Charge transfer with four strictly correlated electrons on 9 sites of a kagome lattice

A finite lattice model has four electrons, at most two per site. Along two unit vectors at 60°, the sites are A (3,0), B (4,0), C (1,1), D (3,1), E (0,2), F (1,2), G (2,2), H (3,2), J (1,3):

      A B
   C   D
  E F G H
     J

The Coulomb pair energy 120/r is rounded to w = 120, 69, 60, 45, 40, 35 at squared distances r² = 1, 3, 4, 7, 9, 12. A pair on one site has w = 180. For 0 ≤ x ≤ 0.7 the mean occupations are ρ = A x, B 0.2, C 0.7 − x, D 0.1 + x, E 0.5, F 1.4 − x, G 0.5, H 0.2, J 0.4. A plan is a mixture of configurations (lists of occupied sites) with these means, and V(x) is the least mean repulsion of any plan.

The pair energies are
    A   B   C   D   E   F   G   H   J
A 180 120  69 120  45  60  69  60  45
B     180  45 120  35  45  60  69  40
C         180  60 120 120  69  45  60
D             180  45  69 120 120  60
E                 180 120  60  40  69
F                     180 120  60 120
G                         180 120 120
H                             180  69
J                                 180

Lower bounds. For a potential u on the sites, let c be the least of repulsion minus summed u over the 414 configurations. Averaging over a plan gives V(x) ≥ c + Σ u_i ρ_i(x), a line of slope u_A + u_D − u_C − u_F. Each u below is optimal at the stated x, and a configuration that attains c is in brackets.
1. At x = 0, u = (34, 0, 169, 59, 163, 280, 179, 38, 163) has c = 474 − 656 = −182 (AEFG) and Σuρ = 760 − 356x, so V ≥ 578 − 356x.
2. At x = 0.7, u = (20, 0, 19, 94, 0, 95, 109, 29, 29) has c = 459 − 223 = 236 (ADEG) and Σuρ = 227.6, so V ≥ 463.6.
3. Lines 1 and 2 cross at x ≈ 0.32, where u = (34, 0, 94, 94, 79, 174, 168, 79, 108) has c = 474 − 455 = 19 (AEFG) and Σuρ = 501.3 − 140x, so V ≥ 520.3 − 140x.
4. Lines 1 and 3 cross at x ≈ 0.27, where u = (34, 0, 139, 94, 133, 263, 203, 79, 152) has c = 474 − 633 = −159 (AEFG) and Σuρ = 719.5 − 274x, so V ≥ 560.5 − 274x.
5. Lines 2 and 3 cross at x ≈ 0.41, where u = (34, 0, 49, 94, 30, 125, 123, 34, 59) has c = 474 − 312 = 162 (ADFJ) and Σuρ = 325.6 − 46x, so V ≥ 487.6 − 46x.
6. Lines 1 and 4 cross at x ≈ 0.21, where u = (34, 0, 150, 94, 144, 274, 214, 79, 163) has c = 474 − 666 = −192 (AEFG) and Σuρ = 758 − 296x, so V ≥ 566 − 296x.
7. Lines 3 and 5 cross at x ≈ 0.35, where u = (34, 0, 90, 94, 71, 166, 164, 75, 100) has c = 474 − 435 = 39 (AEFG) and Σuρ = 477.3 − 128x, so V ≥ 516.3 − 128x.
8. Lines 2 and 5 cross at x ≈ 0.52, where u = (25, 0, 30, 94, 11, 101, 110, 30, 36) has c = 384 − 166 = 218 (ADEJ) and Σuρ = 252.7 − 12x, so V ≥ 470.7 − 12x.
9. Lines 5 and 8 cross at x ≈ 0.50, where u = (33, 0, 48, 94, 29, 123, 122, 34, 58) has c = 474 − 308 = 166 (ADFJ) and Σuρ = 320.7 − 44x, so V ≥ 486.7 − 44x.
10. Lines 2 and 8 cross at x ≈ 0.59, where u = (25, 0, 29, 94, 10, 100, 109, 29, 34) has c = 459 − 238 = 221 (ADEG) and Σuρ = 248.6 − 10x, so V ≥ 469.6 − 10x.

Upper bounds. At both ends, and wherever the highest line changes, a plan attains it:
x = 0: 0.2 BCFJ + 0.2 CEFG + 0.2 CFFH + 0.2 EFFG + 0.1 CFGJ + 0.1 DEFJ costs 0.2·430 + 0.2·609 + 0.2·585 + 0.2·720 + 0.1·609 + 0.1·483 = 578.
Lines 1 and 6, x = 12/60 = 0.2: 0.2 AEFG + 0.2 BEFG + 0.2 CDFJ + 0.2 CFFH + 0.1 CFGJ + 0.1 DEFJ costs 0.2·474 + 0.2·440 + 0.2·489 + 0.2·585 + 0.1·609 + 0.1·483 = 506.8.
Lines 6 and 4, x = 5.5/22 = 0.25: 0.25 AEFG + 0.25 CDFJ + 0.15 BEFG + 0.1 CFFH + 0.1 CFHJ + 0.05 BFFG + 0.05 DEFG + 0.05 DEFJ costs 0.25·474 + 0.25·489 + 0.15·440 + 0.1·585 + 0.1·474 + 0.05·570 + 0.05·534 + 0.05·483 = 492.
Lines 4 and 3, x = 40.2/134 = 0.3: 0.3 CDFJ + 0.2 AEFG + 0.2 BEFG + 0.1 AFFH + 0.1 CFHJ + 0.1 DEFG costs 0.3·489 + 0.2·474 + 0.2·440 + 0.1·480 + 0.1·474 + 0.1·534 = 478.3.
Lines 3 and 7, x = 4/12 = 1/3: 1/3 CDFJ + 0.2 BEFG + 1/6 AEFG + 0.1 DEFG + 1/15 AFFH + 1/15 AFHJ + 1/30 AEFH + 1/30 CFGH costs (1/3)·489 + 0.2·440 + (1/6)·474 + 0.1·534 + (1/15)·480 + (1/15)·414 + (1/30)·385 + (1/30)·534 = 14209/30.
Lines 7 and 5, x = 28.7/82 = 0.35: 0.3 CDFJ + 0.15 AEFG + 0.15 BEFG + 0.15 DEFG + 0.1 AFHJ + 0.05 AEFH + 0.05 AFFH + 0.05 BCFG costs 0.3·489 + 0.15·474 + 0.15·440 + 0.15·534 + 0.1·414 + 0.05·385 + 0.05·480 + 0.05·459 = 471.5.
Lines 5 and 9, x = 0.9/2 = 0.45: 0.25 DEFG + 0.2 ADFJ + 0.15 AEFH + 0.15 BCFG + 0.1 CDFJ + 0.05 AEGJ + 0.05 AFHJ + 0.05 BEFG costs 0.25·534 + 0.2·474 + 0.15·385 + 0.15·459 + 0.1·489 + 0.05·408 + 0.05·414 + 0.05·440 = 466.9.
Lines 9 and 8, x = 16/32 = 0.5: 0.3 ADFJ + 0.3 DEFG + 0.2 AEFH + 0.1 BCFG + 0.1 BCGJ costs 0.3·474 + 0.3·534 + 0.2·385 + 0.1·459 + 0.1·394 = 464.7.
Lines 8 and 10, x = 1.1/2 = 0.55: 0.35 ADFJ + 0.2 DEFG + 0.15 BCFG + 0.1 AEGH + 0.05 ADEJ + 0.05 AEFH + 0.05 BEFG + 0.05 DEFH costs 0.35·474 + 0.2·534 + 0.15·459 + 0.1·394 + 0.05·384 + 0.05·385 + 0.05·440 + 0.05·454 = 464.1.
Lines 10 and 2, x = 6/10 = 0.6: 0.4 ADFJ + 0.1 ADEG + 0.1 AEGH + 0.1 BCFG + 0.1 BEFG + 0.1 DEFG + 0.1 DEFH costs 0.4·474 + 0.1·459 + 0.1·394 + 0.1·459 + 0.1·440 + 0.1·534 + 0.1·454 = 463.6.
x = 0.7: 0.3 ADEG + 0.3 ADFJ + 0.1 AFGH + 0.1 BDFJ + 0.1 BEFG + 0.1 DEFH costs 0.3·459 + 0.3·474 + 0.1·489 + 0.1·454 + 0.1·440 + 0.1·454 = 463.6.
Mixing neighbouring plans attains it in between, so V is exact throughout. Its greatest sag below its end-to-end chord is 50.67, and relative to that the largest gap was 23% with 2 lines, 11% with 3 or 4, 1.7% with 5 to 7, 0.19% with 8 and 0.16% with 9.

At a kink two potentials are optimal, so their difference stops a combination of counts n from fluctuating:
x | slope | in every optimal plan
0.2 | −356 → −296 | 41n(H) + 35n(DG) − 6n(F) − 19n(CE) = 10, and also n(CE) = 1
0.25 | −296 → −274 | n(ABDH) = 1
0.3 | −274 → −140 | 89n(F) + 54n(E) + 45n(C) + 44n(J) + 35n(G) = 178, and also n(CEF) = 2
1/3 | −140 → −128 | 2n(ABD) + n(CGH) = 3
0.35 | −128 → −46 | n(ABD) = 1
0.45 | −46 → −44 | n(BDH) − n(F) = 0
0.5 | −44 → −12 | 11n(BD) + 9n(H) + 7n(A) + 5n(G) + 2n(CE) = 18, and also n(AG) = 1
0.55 | −12 → −10 | n(ABD) − n(J) = 1
0.6 | −10 → 0 | 2n(CE) + n(AFJ) = 3
For any bias b between −274 and −140, V(x) − bx is least at x = 0.3.